Random isotopes in a harmonic diamond lattice: the zero-point energy

Atoms of mass 1 on the infinite diamond lattice have one displacement x each. A site has 4 neighbours. A bond costs ½K(x_i − x_j)², with K = 1, and each site has a tether 2x². Independently, with probability 1/3, each atom has its mass multiplied by 1/9.
Bound the quantum ground-state energy per atom, e, with ħ = 1.

Bounds and ranges, including those in percent, are rounded outwards (lower ends down, upper ends up). Gaps and other percentages come from the printed bounds.

Let ξ = 1 or 9 be the factor on an atom's inverse mass, so that ξ_k = ⟨ξᵏ⟩ = 11/3, 83/3, 731/3, 6563/3, 59051/3. With D the force-constant matrix in mass-weighted coordinates, e = ½ tr √D per atom. This is 1.402755 to 1.402756 if every ξ = 1, and 4.208266 to 4.208267 if every ξ = 9. It is jointly concave in the ξ's and, as a trace norm, jointly convex in their square roots. By Jensen's inequality, the uniform crystal with ξ = 11/3 gives e ≤ 2.687, and that with ξ = 25/9 = ⟨√ξ⟩² gives e ≥ 2.337. The latter is also the energy of two pure domains, up to rounding.

At most μ₀ = 1 mode per atom can have ω > 0. The moments μ_k = tr Dᵏ per atom are sums over closed walks on the atoms. Staying has the weight 8/m, and stepping along a bond −K/m. Using one atom j times brings a factor ξ_j:
μ₁ = 8ξ₁ = 88/3
μ₂ = 64ξ₂ + 4ξ₁² = 16420/9
μ₃ = 512ξ₃ + 96ξ₁ξ₂ = 134496
μ₄ = 4096ξ₄ + 1024ξ₁ξ₃ + 516ξ₂² + 24ξ₁²ξ₂ = 92515196/9
μ₅ = 32768ξ₅ + 10240ξ₁ξ₄ + 10400ξ₂ξ₃ + 480ξ₁²ξ₃ + 480ξ₁ξ₂² = 7201481824/9

Now 2e sums ω over the modes, and μ_k sums ω²ᵏ. By Hölder's inequality, e ≤ ½√(μ₀μ₁) ≤ 2.7081 and e ≥ ½√(μ₁³/μ₂) ≥ 1.8597. Polynomials that are nonnegative for ω ≥ 0 and have no odd power beyond ω, summed over the modes, do better:
(ω − 3)²(ω − 9)²(ω² + 24ω + 171) = ω⁶ − 207ω⁴ + 19035ω² − 93312ω + 124659 ≥ 0, so 186624e ≤ 124659μ₀ + 19035μ₁ − 207μ₂ + μ₃, or e ≤ 2.3570.
ω(ω − 4)²(ω − 9)²(205ω³ + 5330ω² + 48109ω + 158184) = 205ω⁸ − 41066ω⁶ + 2758285ω⁴ − 85710960ω² + 205006464ω ≥ 0, so 410012928e ≥ 85710960μ₁ − 2758285μ₂ + 41066μ₃ − 205μ₄, or e ≥ 2.1896.

Such polynomials with n double roots need the moments up to μ_2n, and the best roots are Gauss nodes. The moments are exact, from an expansion in the fluctuations of ξ with the listed number of terms.
n | μ_2n/μ_(2n−1) | terms | e ≥ | e ≤ | gap/upper bound | seconds from n − 1 to n
2 | 76.4 | 226 | 2.201 | 2.355 | 6.5% | 0.003
3 | 79.0 | 1488 | 2.3265 | 2.3428 | 0.70% | 0.006
4 | 81.1 | 8952 | 2.3339 | 2.3416 | 0.33% | 0.02
5 | 82.8 | 52338 | 2.33766 | 2.34063 | 0.13% | 0.1
6 | 84.2 | 301890 | 2.34018 | 2.34054 | 0.015% | 0.8
7 | 85.4 | 1714718 | 2.340369 | 2.340522 | 0.0065% | 5
In all, 2.340369 ≤ e ≤ 2.340522.

The random mixture lies 0.104% to 0.112% above two pure domains, so zero-point motion strictly favours demixing. At other probabilities, with n = 6:
probability | μ₁ | μ₂ | e ≥ | e ≤ | excess over domains
0.1 | 14.4 | 588.96 | 1.68399 | 1.68439 | 0.04% to 0.07%
0.25 | 24 | 1380 | 2.10602 | 2.10634 | 0.08% to 0.11%
0.5 | 40 | 2724 | 2.80782 | 2.80845 | 0.08% to 0.11%
0.75 | 56 | 4100 | 3.50857 | 3.50913 | 0.04% to 0.07%
0.9 | 65.6 | 4940.96 | 3.928664 | 3.928786 | 0.024% to 0.028%